Handy–Bessis bounds for a superconducting island with Josephson energy −15 sin φ − 12 cos 2φ + 10 sin 2φ

A superconducting island has H = 4n² + V in units of its charging energy e²/2C, with V = −15 sin φ − 12 cos 2φ + 10 sin 2φ. The phase φ has period 2π, and n = −i d/dφ counts Cooper pairs, with no cut-off. V has a local minimum of −22.2 at φ ≈ 2.58; a local minimum of −12.3 at φ ≈ −0.0983; a local maximum of 1.79 at φ ≈ 1.12; a local maximum of 29.9 at φ ≈ −1.85. Bound the lowest level, E₀.

Bounds, including derived ones, are rounded outwards (lower ones down, upper ones up). Widths come from the printed numbers.

The lowest state has no node, so cₜ = ∫ψ cos tφ dφ and sₜ = ∫ψ sin tφ dφ are the moments of a positive measure. For a test function h, (H − E)h = R with
  R = −4h″ + (−15 sin φ − 12 cos 2φ + 10 sin 2φ − E)h.
At E = E₀, ∫Rψ dφ = 0. Taking h = cos tφ and sin tφ gives
  −6cₜ₊₂ + [4t² − E]cₜ − 6cₜ₋₂ + 5sₜ₊₂ − 7.5sₜ₊₁ + 7.5sₜ₋₁ − 5sₜ₋₂ = 0
  −5cₜ₊₂ + 7.5cₜ₊₁ − 7.5cₜ₋₁ + 5cₜ₋₂ − 6sₜ₊₂ + [4t² − E]sₜ − 6sₜ₋₂ = 0
With c₀ = 1, in terms of E, c₁, s₁ and c₂,
  s₂ = 0.1E + 1.5s₁ + 1.2c₂
  s₃ = (−180 + 15E + 160c₁ + 20Ec₁ + 365s₁ − 24Es₁ + 360c₂)/244
  c₃ = (−75 − 9E + 26c₁ − 12Ec₁ + 25s₁ − 10Es₁ − 33c₂)/122
  s₄ = (11400 + 20949E − 1464E² − 26400c₁ − 3300Ec₁ + 419235s₁ − 39960Es₁ + 191188c₂ − 5368Ec₂)/148840
  c₄ = (−209 + 602E − 122E² − 14400c₁ − 1800Ec₁ + 25710s₁ − 1500Es₁ + 28173c₂ − 2928Ec₂)/14884

Their Toeplitz matrix must be positive. Where that fails, some h has R > 0, which the integral above forbids at E₀. At E = −17,
  h = 38 + 10 cos φ + cos 2φ − 20 sin 2φ
  h″ = −10 cos φ − 4 cos 2φ + 80 sin 2φ
  R = 540 + 300 cos φ − 512.5 sin φ − 423 cos 2φ − 355 sin 2φ − 210 cos 3φ + 42.5 sin 3φ + 94 cos 4φ + 125 sin 4φ
R is positive, with minimum 5.4 at φ ≈ 2.66. As h > 0 too, the local energy E + R/h exceeds E, and E₀ > −17 (Barta).
At E = −13,
  h = 120 − 95 cos φ + 60 sin φ + 20 cos 2φ − 60 sin 2φ + 10 cos 3φ + 30 sin 3φ − cos 4φ − 10 sin 4φ
  h″ = 95 cos φ − 60 sin φ − 80 cos 2φ + 240 sin 2φ − 90 cos 3φ − 270 sin 3φ + 16 cos 4φ + 160 sin 4φ
  R = 690 − 205 cos φ − 975 sin φ − 679 cos 2φ + 312.5 sin 2φ + 385 cos 3φ + 477.5 sin 3φ + 328 cos 4φ − 385 sin 4φ − 285 cos 5φ − 122.5 sin 5φ + 56 cos 6φ + 55 sin 6φ
R is positive, with minimum 9.7 at φ ≈ −2.70. Also h > 0, so E₀ > −13.
At E = −11,
  h = −6.6 + 30 cos φ − 22.6 sin φ − 3 cos 2φ + 8 sin 2φ − 2 cos 3φ − 5 sin 3φ + cos 4φ + 2 sin 4φ
  h″ = −30 cos φ + 22.6 sin φ + 12 cos 2φ − 32 sin 2φ + 18 cos 3φ + 45 sin 3φ − 16 cos 4φ − 32 sin 4φ
  R = 154.9 + 84 cos φ − 208.1 sin φ − 129.8 cos 2φ − 107 sin 2φ − 116 cos 3φ + 80.6 sin 3φ + 15.5 cos 4φ + 102 sin 4φ + 52 cos 5φ + 12.5 sin 5φ − 16 cos 6φ − 7 sin 6φ
R is positive, with minimum 0.57 at φ ≈ 2.04. Here h changes sign at φ ≈ −2.21 and 0.929. Kept only where h < 0, so that hR < 0, the test function is a trial state of energy below E, so E₀ < −11.
The table has the best bounds found as more moments are used, each with an exactly checked h. Diagonalization guides the search for E. The interval's width is relative to the first excitation energy, E₁ − E₀ ≈ 8.51.

moments up to | matrix size | E₀ | width | seconds
harmonic 2 | 3 | [−22.3, 30.2] | 6.2 | 0.02
harmonic 4 | 5 | [−15.4, 1.2] | 2.0 | 0.02
harmonic 6 | 7 | [−12.7, −11.1] | 0.19 | 0.03
harmonic 8 | 9 | [−12.030, −11.935] | 0.011 | 0.04
harmonic 10 | 11 | [−11.9851, −11.9816] | 4.1×10⁻⁴ | 0.06
harmonic 12 | 13 | [−11.983387, −11.983309] | 9.2×10⁻⁶ | 0.1
harmonic 14 | 15 | [−11.9833485, −11.9833472] | 1.5×10⁻⁷ | 0.1

Let E* be the lowest level for V = −15 sin φ − 12 cos 2φ + 5 sin 2φ. With test functions h,
  R = −4h″ + (−15 sin φ − 12 cos 2φ + 5 sin 2φ − E)h
  −6cₜ₊₂ + [4t² − E]cₜ − 6cₜ₋₂ + 2.5sₜ₊₂ − 7.5sₜ₊₁ + 7.5sₜ₋₁ − 2.5sₜ₋₂ = 0
  −2.5cₜ₊₂ + 7.5cₜ₊₁ − 7.5cₜ₋₁ + 2.5cₜ₋₂ − 6sₜ₊₂ + [4t² − E]sₜ − 6sₜ₋₂ = 0
  s₂ = 0.2E + 3s₁ + 2.4c₂
  s₃ = (−180 + 15E + 80c₁ + 10Ec₁ + 440s₁ − 24Es₁ + 360c₂)/169
  c₃ = (−75 − 36E − 23c₁ − 24Ec₁ − 380s₁ − 10Es₁ − 357c₂)/169
At E = −13,
  h = 5 + 2 cos φ + cos 2φ − 2 sin 2φ
  h″ = −2 cos φ − 4 cos 2φ + 8 sin 2φ
  R = 54 + 37 cos φ − 62.5 sin φ − 31 cos 2φ − 48 sin 2φ − 27 cos 3φ − 2.5 sin 3φ − cos 4φ + 14.5 sin 4φ
R is positive, with minimum 1.4 at φ ≈ 2.72. Also h > 0, so E* > −13.
Moments up to harmonic 14 put E* in [−9.21863289, −9.21863237], and E* − E₀ in [2.76471431, 2.76471613].